Handy–Bessis bounds for a symmetric top in the potential 10 cos θ + cos⁴θ, with M = 2 and K = 1

A symmetric top, whose axis is at an angle θ to a field, has H = J² + V with V = 10 cos θ + cos⁴θ. Energies are in units of the rotational constant B, and leave out the constant (A − B)K². The angular momentum is M = 2 about the field and K = 1 about the axis, and J is not truncated. Bound the lowest level of this sector, E₀.

Bounds, including derived ones, are rounded outwards (lower ones down, upper ones up). Widths and widening factors come from the printed numbers.

Let z = cos θ, with a prime for d/dz. The lowest state has no node, so μₜ = ∫zᵗ Gψ dz, with G = (1 − z)^(1/2) (1 + z)^(3/2), are the moments of a positive measure. For a test function Gh, (H − E)Gh = GR with
  R = (z² − 1)h″ + (6z − 2)h′ + (z⁴ + 10z + 6 − E)h.
At E = E₀, ∫GRψ dz = 0. Taking h = zᵗ gives
  μₜ₊₄ + 10μₜ₊₁ + [(t + 2)(t + 3) − E]μₜ − 2tμₜ₋₁ − t(t − 1)μₜ₋₂ = 0
With μ₀ = 1, in terms of E, μ₁, μ₂ and μ₃,
  μ₄ = −6 + E − 10μ₁
  μ₅ = 2 − 12μ₁ + Eμ₁ − 10μ₂
  μ₆ = 2 + 4μ₁ − 20μ₂ + Eμ₂ − 10μ₃
  μ₇ = 60 − 10E + 106μ₁ + 6μ₂ − 30μ₃ + Eμ₃

Their Hankel matrix must be positive, also when weighted by 1 − z². For instance,
  μ₂μ₄ − μ₃² = −6μ₂ + Eμ₂ − 10μ₁μ₂ − μ₃² ≥ 0
  μ₄μ₆ − μ₅² = −16 + 2E + 4μ₁ + 160μ₂ − 26Eμ₂ + E²μ₂ + 60μ₃ − 10Eμ₃ − 184μ₁² + 24Eμ₁² − E²μ₁² − 40μ₁μ₂ + 10Eμ₁μ₂ + 100μ₁μ₃ − 100μ₂² ≥ 0
Where that fails, some h has R > 0, which the integral above forbids at E₀. At E = 5,
  h = z² − z + 0.8
  h′ = 2z − 1
  h″ = 2
  R = z⁶ − z⁵ + 0.8z⁴ + 10z³ + 5z² − 3z + 0.8
R is positive for −1 < z < 1, with minimum 0.48 at z ≈ 0.190. As h > 0 too, the local energy E + R/h exceeds E, and E₀ > 5 (Barta).
At E = 6.994,
  h = z⁴ − 5z³ + 12.7z² − 18.3z + 11.2
  h′ = 4z³ − 15z² + 25.4z − 18.3
  h″ = 12z² − 30z + 25.4
  R = z⁸ − 5z⁷ + 12.7z⁶ − 8.3z⁵ − 3.794z⁴ + 3.97z³ + 0.1762z² − 0.4098z + 0.0672
R is positive for −1 < z < 1, with minimum 0.016 at z ≈ 0.211. Also h > 0, so E₀ > 6.994.
At E = 8,
  h = −z² + 2.4z − 1.5
  h′ = −2z + 2.4
  h″ = −2
  R = −z⁶ + 2.4z⁵ − 1.5z⁴ − 10z³ + 12z² − 1.4z + 0.2
R is positive for −1 < z < 1, with minimum 0.16 at z ≈ 0.0634. Here h < 0, so the local energy E + R/h is below E, and E₀ < 8.
At E = 7.06,
  h = −z⁴ + 10z³ − 27z² + 39.6z − 24.1
  h′ = −4z³ + 30z² − 54z + 39.6
  h″ = −12z² + 60z − 54
  R = −z⁸ + 10z⁷ − 27z⁶ + 29.6z⁵ + 40.96z⁴ − 32.6z³ − 1.38z² + 2.624z + 0.346
R is positive for −1 < z < 1, with minimum 0.048 at z ≈ −0.160. Here h < 0, so the local energy E + R/h is below E, and E₀ < 7.06.
The table has the best bounds found as more moments are used, each with an exactly checked h. Diagonalization guides the search for E. The interval's width is relative to the first excitation energy in this sector, E₁ − E₀ ≈ 6.81.

moments up to | matrix size | E₀ | width | seconds
z⁴ | 3 | [−3.1, 17.1] | 3.0 | 0.04
z⁶ | 4 | [5.6, 7.9] | 0.34 | 0.03
z⁸ | 5 | [6.996, 7.047] | 0.0075 | 0.04
z¹⁰ | 6 | [7.0024, 7.0072] | 7.0×10⁻⁴ | 0.05
z¹² | 7 | [7.004278, 7.004299] | 3.1×10⁻⁶ | 0.06
z¹⁴ | 8 | [7.0042917, 7.0042947] | 4.4×10⁻⁷ | 0.06
z¹⁶ | 9 | [7.00429342, 7.00429344] | 2.9×10⁻⁹ | 0.09

With moments up to z⁸: leaving out the matrix weighted by 1 − z² widens the interval to [6.996, 7.30], by a factor of 6.0.

E₀ is concave in the coefficient of z in V, with slope ⟨z⟩. The same method gives E₀ ≥ 7.074041 at 9.4 and E₀ ≥ 6.9217905 at 10.6. The chords to E₀ ≤ 7.00429344 at 10 put ⟨z⟩ in [−0.138, −0.116], and diagonalization gives −0.127.

Perturbation theory about the free top multiplies its lowest state by 1 + h₁ + h₂ + …, with
  h₁ = (−183z − 3z² − z³ − 3z⁴)/108
  h₂ = (−180630210z + 2160447810z² + 82673150z³ + 20179320z⁴ + 69604542z⁵ + 1193850z⁶ + 282150z⁷ + 467775z⁸)/1751349600
Its partial sums, of the terms as rounded, compare with the best bounds on E₀ as follows.

order | energy term | sum | (sum − nearer bound)/(E₁ − E₀)
0 and 1 | 85/9 ≈ 9.4444 | 9.4444 | 0.36
2 | ≈ −2.2609 | 7.1835 | 0.026
3 | ≈ −0.5531 | 6.6304 | −0.055
4 | ≈ 0.1993 | 6.8297 | −0.026
5 | ≈ 0.2677 | 7.0974 | 0.014
6 | ≈ 0.0354 | 7.1328 | 0.019

Let E* be the lowest level for M = 3. With test functions (1 − z) (1 + z)² h,
  R = (z² − 1)h″ + (8z − 2)h′ + (z⁴ + 10z + 12 − E)h
  μₜ₊₄ + 10μₜ₊₁ + [(t + 3)(t + 4) − E]μₜ − 2tμₜ₋₁ − t(t − 1)μₜ₋₂ = 0
  μ₄ = −12 + E − 10μ₁
  μ₅ = 2 − 20μ₁ + Eμ₁ − 10μ₂
  μ₆ = 2 + 4μ₁ − 30μ₂ + Eμ₂ − 10μ₃
At E = 13.13,
  h = z⁴ − 6z³ + 18.4z² − 33.6z + 26.83
  h′ = 4z³ − 18z² + 36.8z − 33.6
  h″ = 12z² − 36z + 36.8
  R = z⁸ − 6z⁷ + 18.4z⁶ − 23.6z⁵ + 9.7z⁴ + 2.78z³ − 1.592z² − 0.132z + 0.0821
R is positive for −1 < z < 1, with minimum 0.0077 at z ≈ 0.302. Also h > 0, so E* > 13.13.
At E = 13.18,
  h = z⁴ + 1000z³ − 3600z² + 6800z − 5450
  h′ = 4z³ + 3000z² − 7200z + 6800
  h″ = 12z² + 6000z − 7200
  R = z⁸ + 1000z⁷ − 3600z⁶ + 6810z⁵ + 4592.82z⁴ − 7188z³ + 1436z² + 276z + 31
R is positive for −1 < z < 1, with minimum 21 at z ≈ −0.0639. Here h < 0, so the local energy E + R/h is below E, and E* < 13.18.
Moments up to z¹⁶ put E* in [13.13849250, 13.13849252], and E* − E₀ in [6.13419906, 6.13419910].